Effective mass along ∇y from the ground state's density, in a rectangular lattice with plane group pm

In the infinite continuum, H = −∇² + (∇²√ρ)/√ρ has ground state √ρ, where

ρ = 1 − 0.2 C₁ + 0.4 C₂ + 0.2 C₃
C₁ = cos y
C₂ = cos x
C₃ = cos x sin y

The coordinates are the phases of the reciprocal basis vectors, in which ∇² = ∂x² + 0.5∂y². For small k along ∇y the lowest band is φ|k|². Bound φ = m/m*, which is also a mean-field condensate's superfluid fraction at this density.

Bounds are rounded outwards (lower ones down, upper ones up). Percentages come from the printed numbers.

For periodic u, the state √ρ exp(iκ(y + u)) has energy κ²J, where J = ⟨ρ|∇(y + u)|²⟩ is a mean over the cell. The best u is exact to order κ², so φ = min J/0.5. Subdividing the cell proves 0.31 ≤ ρ ≤ 1.69, so φ ≥ 0.31. By Cauchy–Schwarz, any conserved current also gives a lower bound. A uniform one gives φ ≥ 1/⟨1/ρ⟩ ≥ 0.86, and straight streamlines (Leggett) the mean of each line's harmonic mean, φ ≥ 0.96. At fixed y, ρ averages to 1 − 0.2 cos y, so the best u(y) gives the harmonic mean of that, φ ≤ 0.980.

Any u has a residual r = ∇·ρ∇(y + u), and correcting it would lower J by exactly ⟨r (−∇·ρ∇)⁻¹ r⟩. Replacing ρ there by its extremes puts the minimum between J − R/0.31 and J − R/1.69, where R = ⟨r (−∇²)⁻¹ r⟩. These nine waves are needed, with −∇²f = tf:

wave | t | mean square
f₁ = sin y | 0.5 | 1/2
f₂ = cos x cos y | 1.5 | 1/4
f₃ = cos y | 0.5 | 1/2
f₄ = cos x | 1 | 1/2
f₅ = cos x sin y | 1.5 | 1/4
f₆ = sin 2y | 2 | 1/2
f₇ = cos x cos 2y | 3 | 1/4
f₈ = cos 2x cos y | 4.5 | 1/4
f₉ = cos 2x sin 2y | 6 | 1/4

∇y·∇C₁ = −0.5 f₁, ∇y·∇C₂ = 0 and ∇y·∇C₃ = 0.5 f₂. So u = 0 has r = 0.1 f₁ + 0.1 f₂ and R = 0.1²×(1/2)/0.5 + 0.1²×(1/4)/1.5 ≈ 0.01167, giving 0.924 ≤ φ ≤ 0.987, which gains nothing from below. Next vary u in f₁ and f₂.

−∇·(C₁∇f₁) = (1/2) f₆
−∇·(C₂∇f₁) = (1/2) f₅
−∇·(C₃∇f₁) = −(1/2) f₇
−∇·(C₁∇f₂) = (1/2) f₄ + f₇
−∇·(C₂∇f₂) = (1/4) f₃ + (5/4) f₈
−∇·(C₃∇f₂) = (1/4) f₆ + (3/4) f₉

With coefficients c₁ and c₂, J = 0.5 − 0.1 c₁ − 0.05 c₂ + 0.25 c₁² + 0.375 c₂². Near its minimum, u = 0.2 f₁ + 0.07 f₂ has J ≈ 0.48834 and
r = −0.005 f₂ − 0.007 f₃ + 0.007 f₄ − 0.04 f₅ + 0.0165 f₆ + 0.034 f₇ − 0.035 f₈ − 0.0105 f₉.
Then R ≈ 0.000581 (its largest parts being 46% from f₅, 17% from f₇ and 12% from f₆), so 0.9729 ≤ φ ≤ 0.9760. The best u has the symmetry of ∇y·∇ρ, and all such waves up to a cutoff give:

symmetrized waves in u | J/0.5 ≤ | φ ≥ | φ ≤ | width/(1 − φ) | time
5 with t ≤ 1.5 | 0.9760 | 0.9743 | 0.9757 | 5.7% | 1 ms
14 with t ≤ 4.5 | 0.97542 | 0.97525 | 0.97539 | 0.57% | 0.9 ms
33 with t ≤ 12.5 | 0.9753511 | 0.9753462 | 0.9753502 | 0.016% | 1 ms
75 with t ≤ 29.5 | 0.97534907 | 0.97534903 | 0.97534907 | 0.00016% | 2 ms

So 1.02527395 ≤ m*/m ≤ 1.02527400. Second order in ρ − 1 gives 1 − 0.01167/0.5, which is provably too high, by about 5.3% of 1 − φ. Along ∇x, φ lies in [0.9058, 0.9059], so that direction is heavier.

Changing the modulation gives:

ρ | second order | certified φ
1 − 0.1 C₁ + 0.2 C₂ + 0.1 C₃ | 0.9942 | [0.9940, 0.9941]
1 + 0.4 C₂ + 0.2 C₃ | 0.9967 | [0.9964, 0.9965]
1 − 0.2 C₁ + 0.2 C₃ | 0.9767 | [0.9762, 0.9763]
1 − 0.2 C₁ + 0.4 C₂ | 0.9800 | [0.9791, 0.9792]